Building Bazley's bound for ¹Σ⁺, ³Σ⁺ and ³Π in two electrons on charges 1, 1, 1 and 1/2 (line, R = 2 bohr)

Two electrons move in the continuum around fixed point charges: X(1), X(2), X(3) and X(4) lie on a line in that order, with spacing R, where R = 2. In atomic units Ĥ = h₁ + h₂ + 1/r₁₂, with h = −∇²/2 − 1/r_X(1) − 1/r_X(2) − 1/r_X(3) − (1/2)/r_X(4). Energies omit the Coulomb energy among the centres, (1/2)/2 + 2·1/2 + (1/2)/4 + 1/4 + (1/2)/6 ≈ 1.708. The point group is C∞v, of whose rotations about the z axis only multiples of 45° are used to sort the states. In each of the sectors ¹Σ⁺ (totally symmetric), ³Σ⁺ and ³Π (transforming like x), the levels are E₀ ≤ E₁ ≤ …, with each multiplet counted once. Which configurations carry the lower bound on E₀?

Bounds are rounded outwards (lower ones down, upper ones up). Gaps and percentages come from the printed numbers.

The states of h below −0.307 are counted by the eigenvalues above 1 of its Birman–Schwinger kernel. Expanding that in 1540 Sturmians, with a bound on the rest, shows that eigenvalue number 28 is at most 0.982, so there are only 27: 9×σ + 5×π + 3×δ + φ. Gaussian orbitals |i⟩ approximate those, and 2×π + 3×σ more, marked °, allow for correlation. Bounds on their residuals prove h ≥ Σ eᵢ|i⟩⟨i| − 0.307(1 − P), where P projects on all 34. These are the main ones used below, with their radius about the centre of charge, their mean inverse distance from each kind of centre (which shows where they sit) and their e:

orbital | √⟨r²⟩ | ⟨1/r_X(1)⟩ | ⟨1/r_X(2)⟩ | ⟨1/r_X(3)⟩ | ⟨1/r_X(4)⟩ | e
1σ | 1.64 | 0.50 | 0.97 | 0.67 | 0.30 | −1.6646
2σ | 2.36 | 0.64 | 0.53 | 0.76 | 0.37 | −1.3446
3σ | 2.86 | 0.68 | 0.63 | 0.47 | 0.38 | −1.0091
1π | 2.75 | 0.34 | 0.46 | 0.40 | 0.26 | −0.8616
4σ | 4.0 | 0.27 | 0.32 | 0.51 | 0.47 | −0.6948
5σ | 3.9 | 0.29 | 0.39 | 0.30 | 0.32 | −0.6702
2π | 3.7 | 0.32 | 0.32 | 0.33 | 0.28 | −0.6298
3π | 5.4 | 0.21 | 0.26 | 0.24 | 0.20 | −0.4724
9σ | 7.3 | 0.16 | 0.20 | 0.21 | 0.23 | −0.3631
6π° | 4.2 | 0.29 | 0.51 | 0.42 | 0.24 | −0.2626

Without repulsion a configuration has its bare energy, the sum of its e. A state with an electron outside P is only known to lie above −1.6646 − 0.307 = −1.9716, a ceiling on every bound from these orbitals. Bazley's projection restores part of the repulsion: by Cauchy–Schwarz, 1/r₁₂ is at least the operator that is (Q r₁₂ Q)⁻¹ on a set Q of configurations and 0 elsewhere, so that replacement lowers every level. A bound is set either by an eigenvalue of the matrix inside Q or by something left outside. Q starts from the lowest configuration. Each later step adds the lowest one outside if that holds the bound down, and otherwise the one that gains most at that step. The first few give a certificate: with their bare energies D on a diagonal and a rounded matrix M ≥ Q r₁₂ Q, completing squares in D + M⁻¹ − x leaves as many negative ones as there are eigenvalues below x. That is done with the exact M⁻¹ and shown rounded, without terms under 0.0005, and rounding M and x can leave it a little below the table's row for the same configurations. The conclusions use each table's last row, and not these short certificates.

¹Σ⁺ has 12·13/2 (σ⊗σ) + 7·8/2 (π⊗π) + 3·4/2 (δ⊗δ) + 1·2/2 (φ⊗φ) = 113 configurations. From above, 256 correlated Gaussians give −2.7957, which leaves 0.5335 to recover from bare (1σ)².

added to Q | its bare energy | bound set by | E₀ ≥ | recovered
(1σ)² | −1.6646 − 1.6646 = −3.3292 | 1σ 2σ | −3.0092 | 60.0%
1σ 2σ | −1.6646 − 1.3446 = −3.0092 | Q's matrix | −2.8484 | 90.1%
1σ 3σ | −1.6646 − 1.0091 = −2.6737 | Q's matrix | −2.8394 | 91.8%
(2σ)² | −1.3446 − 1.3446 = −2.6892 | Q's matrix | −2.8335 | 92.9%
(1π)² | −0.8616 − 0.8616 = −1.7232 | Q's matrix | −2.8301 | 93.6%
1σ 5σ | −1.6646 − 0.6702 = −2.3348 | Q's matrix | −2.8277 | 94.0%
(3σ)² | −1.0091 − 1.0091 = −2.0182 | Q's matrix | −2.8262 | 94.3%
all 113 |  | Q's matrix | −2.8100 | 97.3%

For the first three, with x = −2.843:

rows of M | rows of M⁻¹, to four decimals | diagonal of D + M⁻¹ − x
2.09  −0.02  −0.58 | 0.5072  0.0079  0.1034 | 0.0210
−0.02  2.07  −0.06 | 0.0079  0.4835  0.0118 | 0.3173
−0.58  −0.06  2.85 | 0.1034  0.0118  0.3722 | 0.5415

The quadratic form is about 0.541(v₃ + 0.191v₁ + 0.022v₂)² + 0.317(v₂ + 0.018v₁)² + 0.0012v₁². Outside Q nothing is below (2σ)² at −2.6892, so E₀ ≥ −2.843, against the table's −2.8394.

³Σ⁺ has 12·11/2 (σ⊗σ) + 7·6/2 (π⊗π) + 3·2/2 (δ⊗δ) = 90 configurations. From above, 256 correlated Gaussians give −2.6679, which leaves 0.3413 to recover from bare 1σ 2σ.

added to Q | its bare energy | bound set by | E₀ ≥ | recovered
1σ 2σ | −1.6646 − 1.3446 = −3.0092 | Q's matrix | −2.6937 | 92.4%
2σ 3σ | −1.3446 − 1.0091 = −2.3537 | Q's matrix | −2.6823 | 95.8%
1σ 4σ | −1.6646 − 0.6948 = −2.3594 | Q's matrix | −2.6803 | 96.4%
3σ 4σ | −1.0091 − 0.6948 = −1.7039 | Q's matrix | −2.6795 | 96.6%
1σ 5σ | −1.6646 − 0.6702 = −2.3348 | Q's matrix | −2.6787 | 96.8%
1π 2π | −0.8616 − 0.6298 = −1.4914 | Q's matrix | −2.6781 | 97.0%
1σ 9σ | −1.6646 − 0.3631 = −2.0277 | Q's matrix | −2.6778 | 97.1%
all 90 |  | Q's matrix | −2.6726 | 98.6%

For the first three, with x = −2.683:

rows of M | rows of M⁻¹, to four decimals | diagonal of D + M⁻¹ − x
3.18  −0.88  −0.41 | 0.3376  0.0708  0.0275 | 0.0114
−0.88  4.05  0.37 | 0.0708  0.2638  −0.0168 | 0.5931
−0.41  0.37  4.08 | 0.0275  −0.0168  0.2494 | 0.5730

The quadratic form is about 0.593(v₂ + 0.119v₁ − 0.028v₃)² + 0.573(v₃ + 0.052v₁)² + 0.0014v₁². Outside Q nothing is below 1σ 3σ at −2.6737, so E₀ ≥ −2.683, against the table's −2.6803.

³Π has 12·7 (σ⊗π) + 7·3 (π⊗δ) + 3·1 (δ⊗φ) = 108 configurations. From above, 256 correlated Gaussians give −2.1851, which leaves 0.3411 to recover from bare 1σ 1π.

added to Q | its bare energy | bound set by | E₀ ≥ | recovered
1σ 1π | −1.6646 − 0.8616 = −2.5262 | 1σ 2π | −2.2944 | 68.0%
1σ 2π | −1.6646 − 0.6298 = −2.2944 | Q's matrix | −2.2078 | 93.3%
2σ 2π | −1.3446 − 0.6298 = −1.9744 | 2σ 1π | −2.2062 | 93.8%
2σ 1π | −1.3446 − 0.8616 = −2.2062 | Q's matrix | −2.2052 | 94.1%
1σ 3π | −1.6646 − 0.4724 = −2.1370 | Q's matrix | −2.2029 | 94.8%
1π 5σ | −0.8616 − 0.6702 = −1.5318 | Q's matrix | −2.2009 | 95.4%
1σ 6π° | −1.6646 − 0.2626 = −1.9272 | Q's matrix | −2.1992 | 95.9%
all 108 |  | Q's matrix | −2.1903 | 98.5%

For the first three, with x = −2.207:

rows of M | rows of M⁻¹, to four decimals | diagonal of D + M⁻¹ − x
3.15  −0.05  −0.47 | 0.3229  0.0037  0.0359 | 0.0037
−0.05  3.84  0.05 | 0.0037  0.2605  −0.0027 | 0.1731
−0.47  0.05  4.22 | 0.0359  −0.0027  0.2410 | 0.4736

The quadratic form is about 0.474(v₃ + 0.076v₁ − 0.006v₂)² + 0.173(v₂ + 0.023v₁)² + 0.0009v₁². Outside Q nothing is below 2σ 1π at −2.2062, so E₀ ≥ −2.207, against the table's −2.2062.

Taking out of the full Q every configuration with an orbital of one symmetry lowers the bounds by:

orbitals | ¹Σ⁺ | ³Σ⁺ | ³Π
σ | 0.5192 (to bare (1σ)²) | 0.3366 (to bare 1σ 2σ) | 0.3359 (to bare 1σ 1π)
π | 0.0085 | 0.0018 | 0.3359 (to bare 1σ 1π)
δ | under 0.0001 | under 0.0001 | 0.0020
φ | under 0.0001 | unused | under 0.0001

The full bounds took 22 s. In the vector that attains each (uncertified), the slack comes from the projected repulsion and from replacing h by e. Those two parts reach from the unrounded bound up to that vector's own true energy, and so need not add up to the gap to the Gaussians' upper bound. That gap is also given relative to the ionization energy (the ion's ground energy, from a separate trial function, less this level's upper bound: −1.664 + 2.795 = 1.131 for ¹Σ⁺, −1.664 + 2.667 = 1.003 for ³Σ⁺, −1.664 + 2.185 = 0.521 for ³Π).

sector | leading weights | true − projected repulsion | ⟨h₁ + h₂⟩ − bare | gap
¹Σ⁺ | (1σ)² 0.899, 1σ 3σ 0.046, (2σ)² 0.045 | 0.4657 − 0.4478 = 0.0179 | 0.0017 | 0.0143 (1.3%)
³Σ⁺ | 1σ 2σ 0.973, 2σ 3σ 0.019, 1σ 4σ 0.0038 | 0.3229 − 0.3184 = 0.0045 | 0.0012 | 0.0047 (0.47%)
³Π | 1σ 1π 0.945, 1σ 3π 0.037, 2σ 2π 0.0071 | 0.3147 − 0.3099 = 0.0048 | 0.0023 | 0.0052 (1.0%)